Rydberg blockade on an 18-site patch of the triangular lattice, at detuning Δ = 0

18 atoms sit on a triangular grid of spacing 1 (dots are empty):
   1   .   .   2
 3   4   5   6   7
   8   9  10  11
12  13  14  15  16
   .  17  18   .
A radius of 1.3 blockades 36 pairs. No such pair may be doubly excited. In units of half the Rabi frequency, H = −Σ σˣᵢ − Δk on the allowed configurations, where k counts excited atoms and Δ = 0. Bound the lowest energy E₀.

Bounds, including those on Hψ/ψ, ⟨k⟩ and the cliques' levels, are rounded outwards (lower ones down, upper ones up). Widths come from the printed bounds.

Keeping the blockade only inside the cliques {1,3,4}, {2,6,7}, {5,9,10}, {8,12,13}, {11,15,16}, {14,17,18} enlarges the space, which can only lower the energy. Each clique is then a superatom whose drive grows as √size, with lowest level −√3 > −1.733, so E₀ ≥ −6×1.733 = −10.398.

Off-diagonal elements are ≤ 0, so E₀ ≥ min Hψ/ψ for any ψ > 0 (Barta). The N(k) configurations with k excitations leave at most F(k) atoms free to be excited. Take ψ = 0.58ᵏ. Then Hψ/ψ (last column) is lowest for an excited set that leaves the most free:
k | N | such a set | its free atoms | F | −k/0.58 − 0.58F ≥
0 | 1 | {} | {1…18} | 18 | −10.44
1 | 18 | {1} | {2,5…18} | 15 | −10.43
2 | 117 | {1,2} | {5,8…18} | 12 | −10.41
3 | 348 | {1,2,5} | {8,11…18} | 9 | −10.4
4 | 497 | {1,2,5,8} | {11,14…18} | 6 | −10.38
5 | 329 | {1,2,5,8,11} | {14,17,18} | 3 | −10.37
6 | 83 | {1,2,5,8,11,14} | {} | 0 | −10.35
So this ψ gives E₀ ≥ −10.44. From above, ψ = 0.55ᵏ weights the rows by N×0.3025ᵏ ≈ 1, 5.45, 10.7, 9.63, 4.16, 0.833, 0.0636. The unrounded weights give ⟨k⟩ ≥ 2.416, so E₀ ≤ −(2/0.55)⟨k⟩ ≤ −8.78.

Now let ψ be any function of k. Barta gives E₀ ≥ −10.4 if every ratio r(k) = ψ(k+1)/ψ(k) has F(k)r(k) ≤ 10.4 − k/r(k−1). Rounding each down:
  r(0) = 10.4/18 → 0.577
  r(1) = (10.4 − 1/0.577)/15 → 0.577
  r(2) = (10.4 − 2/0.577)/12 → 0.577
  r(3) = (10.4 − 3/0.577)/9 → 0.577
  r(4) = (10.4 − 4/0.577)/6 → 0.577
  r(5) = (10.4 − 5/0.577)/3 → 0.578
and finally 10.4 − 6/0.578 ≈ 0.019 ≥ 0. This is a tridiagonal eigenproblem with squared off-diagonals (k+1)F(k) = 18, 30, 36, 36, 30, 18. Rayleigh's upper bound replaces F(k) by its mean (k+1)N(k+1)/N(k), giving 18, 2²×117/18 ≈ 26.0, 3²×348/117 ≈ 26.8, 4²×497/348 ≈ 22.9, 5²×329/497 ≈ 16.5, 6²×83/329 ≈ 9.08.

Barta's and Rayleigh's bounds, each optimized separately, with parameters counted after symmetry and widths relative to the 9.0778 that driving provably gains:
  ψ(k), from the two tridiagonal eigenvalues (6 parameters): [−10.3924, −8.8094], 17%
  a factor per excited atom (10 parameters): [−10.3924, −9.0470], 15%
  × a function of k (15 parameters): [−9.8929, −9.0515], 9.3%
  × a factor per free atom (23 parameters, 0.1 s): [−9.2771, −9.0759], 2.2%
  × pair factors at distance 2 in the blockade graph (46 parameters, 0.5 s): [−9.1834, −9.0769], 1.2%
  eigenvector (all 1393 configurations): [−9.0779, −9.0778]

Eigenvectors also give E₀ ≥ −8.4412 at Δ = −0.25 and −9.7802 at 0.25. By concavity in Δ, the ground state's ⟨k⟩ lies between 4(9.0778 − 8.4412) = 2.5464 and 4(9.7802 − 9.0778) = 2.8096.